Barta and Temple with polynomials for a quadratic-plus-quartic potential in a ball

(a) A particle in the unit ball, with ψ = 0 on the boundary, has H = −∇² + V with V = 2r² + 12r⁴ (ħ²/2m = 1). E₀ is its lowest energy. Enclose E₀.
(b) As in (a), with V = 12r² + 12r⁴.

Bounds are rounded outwards (lower ones down, upper ones up), the second level without V is rounded down, and energy variances are rounded up. Gaps and percentages come from the rounded numbers as printed.

(a) The ground state has no node, so work among radial states. Here ∇²ψ = ψ″ + 2ψ′/r, with weight r².

If ψ > 0 inside, Barta's inequality gives E₀ ≥ inf U, where U = Hψ/ψ.

For ψ = (1 − r²)(1 − 3r²/7) = 1 − 10r²/7 + 3r⁴/7, Hψ = 60/7 − 46r²/7 + 64r⁴/7 − 114r⁶/7 + 36r⁸/7, and
  (7 − 3r²)(U − 60/7) = 278r²/7 + 78r⁴ − 36r⁶ = r⁴(78 − 36r²) + 278r²/7 ≥ 0
so E₀ ≥ 60/7 > 8.571.

For ψ = (1 − r²)(1 − 24r²/25 + 9r⁴/25) = 1 − 49r²/25 + 33r⁴/25 − 9r⁶/25, Hψ = 294/25 − 122r²/5 + 116r⁴/5 − 522r⁶/25 + 378r⁸/25 − 108r¹⁰/25, and
  (1 − r)(1 + r)(25 − 24r² + 9r⁴)(U − 2329/200) = 23/8 − 7879r²/200 + 39143r⁴/200 − 83439r⁶/200 + 378r⁸ − 108r¹⁰ = (r² − 1/5)²[(r² − 7/12)²(1039/5 − 108r²) + 563/18000 + 137r²/600 + r⁴] + 567/12500 + 149r²/2500 ≥ 0
so E₀ ≥ 2329/200 = 11.645.

Without V the second level of this sector is 4π² > 39. As
  V = 2r² + 12r⁴ ≥ 0
H's second level is E₁ ≥ 39 = ρ. If E₁ ≥ ρ, then (H − E₀)(H − ρ) ≥ 0, so a state of mean energy η < ρ and variance σ² gives Temple's bounds η − σ²/(ρ − η) ≤ E₀ ≤ η.

For ψ = 1 − 3r²/2 + r⁴/2, (H − 12)ψ = −3 + 10r² + 3r⁴ − 17r⁶ + 6r⁸. Averaging over the normalized measure, ⟨rⁿ⟩ = 3/(n + 3). Then
  ‖ψ‖² = ⟨1 − 3r² + 13r⁴/4 − 3r⁶/2 + r⁸/4⟩ = 1 − 9/5 + 39/28 − 1/2 + 3/44 = 62/385
  (ψ, (H − 12)ψ) = ⟨−3 + 29r²/2 − 27r⁴/2 − 33r⁶/2 + 33r⁸ − 35r¹⁰/2 + 3r¹²⟩ = −3 + 87/10 − 81/14 − 11/2 + 9 − 105/26 + 3/5 = −11/455
  ‖(H − 12)ψ‖² = ⟨9 − 60r² + 82r⁴ + 162r⁶ − 367r⁸ + 18r¹⁰ + 325r¹² − 204r¹⁴ + 36r¹⁶⟩ = 9 − 36 + 246/7 + 54 − 1101/11 + 54/13 + 65 − 36 + 108/19 = 16927/19019
so η = 12 + (−11/455)/(62/385) = 9551/806 and σ² = (16927/19019)/(62/385) − (121/806)² < 5.51. Thus E₀ ≥ 9551/806 − 5.51/(39 − 9551/806) > 11.646.

So 11.646 ≤ E₀ ≤ 11.850, a gap of 2.0% of the kinetic energy (9.97). Numerically (uncertified) E₀ ≈ 11.6955. On the same scale the lower bounds 8.571, 11.645 and 11.646 miss it by 31%, 0.51% and 0.50%, and the upper by 1.5%.

(b) For ψ = (1 − r²)(1 − 3r²/7) = 1 − 10r²/7 + 3r⁴/7, Hψ = 60/7 + 24r²/7 − 36r⁴/7 − 12r⁶ + 36r⁸/7, and
  (7 − 3r²)(U − 60/7) = 768r²/7 + 48r⁴ − 36r⁶ = r⁴(48 − 36r²) + 768r²/7 ≥ 0
so E₀ ≥ 60/7 > 8.57.

For ψ = (1 − r²)(1 − 19r²/15 + 2r⁴/3) = 1 − 34r²/15 + 29r⁴/15 − 2r⁶/3, Hψ = 68/5 − 80r²/3 + 64r⁴/5 − 4r⁶ + 76r⁸/5 − 8r¹⁰, and
  (1 − r)(1 + r)(15 − 19r² + 10r⁴)(U − 68/5) = 312r²/5 − 1012r⁴/5 + 76r⁶ + 228r⁸ − 120r¹⁰ = r²(r² − 3/5)²[(1 − r²)(36 + 120r²) + 56] + 128r²(r² − 191/400)² + 119r²/1250 ≥ 0
so E₀ ≥ 68/5 = 13.6.

As
  V = 12r² + 12r⁴ ≥ 0
H's second level is E₁ ≥ 39 = ρ.

For ψ = 1 − 3r²/2 + r⁴/2, (H − 15)ψ = −6 + 49r²/2 − 27r⁴/2 − 12r⁶ + 6r⁸. Averaging over the normalized measure, ⟨rⁿ⟩ = 3/(n + 3). Then
  ‖ψ‖² = ⟨1 − 3r² + 13r⁴/4 − 3r⁶/2 + r⁸/4⟩ = 1 − 9/5 + 39/28 − 1/2 + 3/44 = 62/385
  (ψ, (H − 15)ψ) = ⟨−6 + 67r²/2 − 213r⁴/4 + 41r⁶/2 + 69r⁸/4 − 15r¹⁰ + 3r¹²⟩ = −6 + 201/10 − 639/28 + 41/6 + 207/44 − 45/13 + 3/5 = −677/15015
  ‖(H − 15)ψ‖² = ⟨36 − 294r² + 3049r⁴/4 − 1035r⁶/2 − 1911r⁸/4 + 618r¹⁰ − 18r¹² − 144r¹⁴ + 36r¹⁶⟩ = 36 − 882/5 + 9147/28 − 345/2 − 5733/44 + 1854/13 − 18/5 − 432/17 + 108/19 = 895911/323323
so η = 15 + (−677/15015)/(62/385) = 35593/2418 and σ² = (895911/323323)/(62/385) − (677/2418)² < 17.2. Thus E₀ ≥ 35593/2418 − 17.2/(39 − 35593/2418) > 14.01.

So 14.01 ≤ E₀ ≤ 14.73, a gap of 7.1% of the kinetic energy (10.2). Numerically (uncertified) E₀ ≈ 14.216. On the same scale the lower bounds 8.57, 13.60 and 14.01 miss it by 55%, 6.0% and 2.0%, and the upper by 5.0%.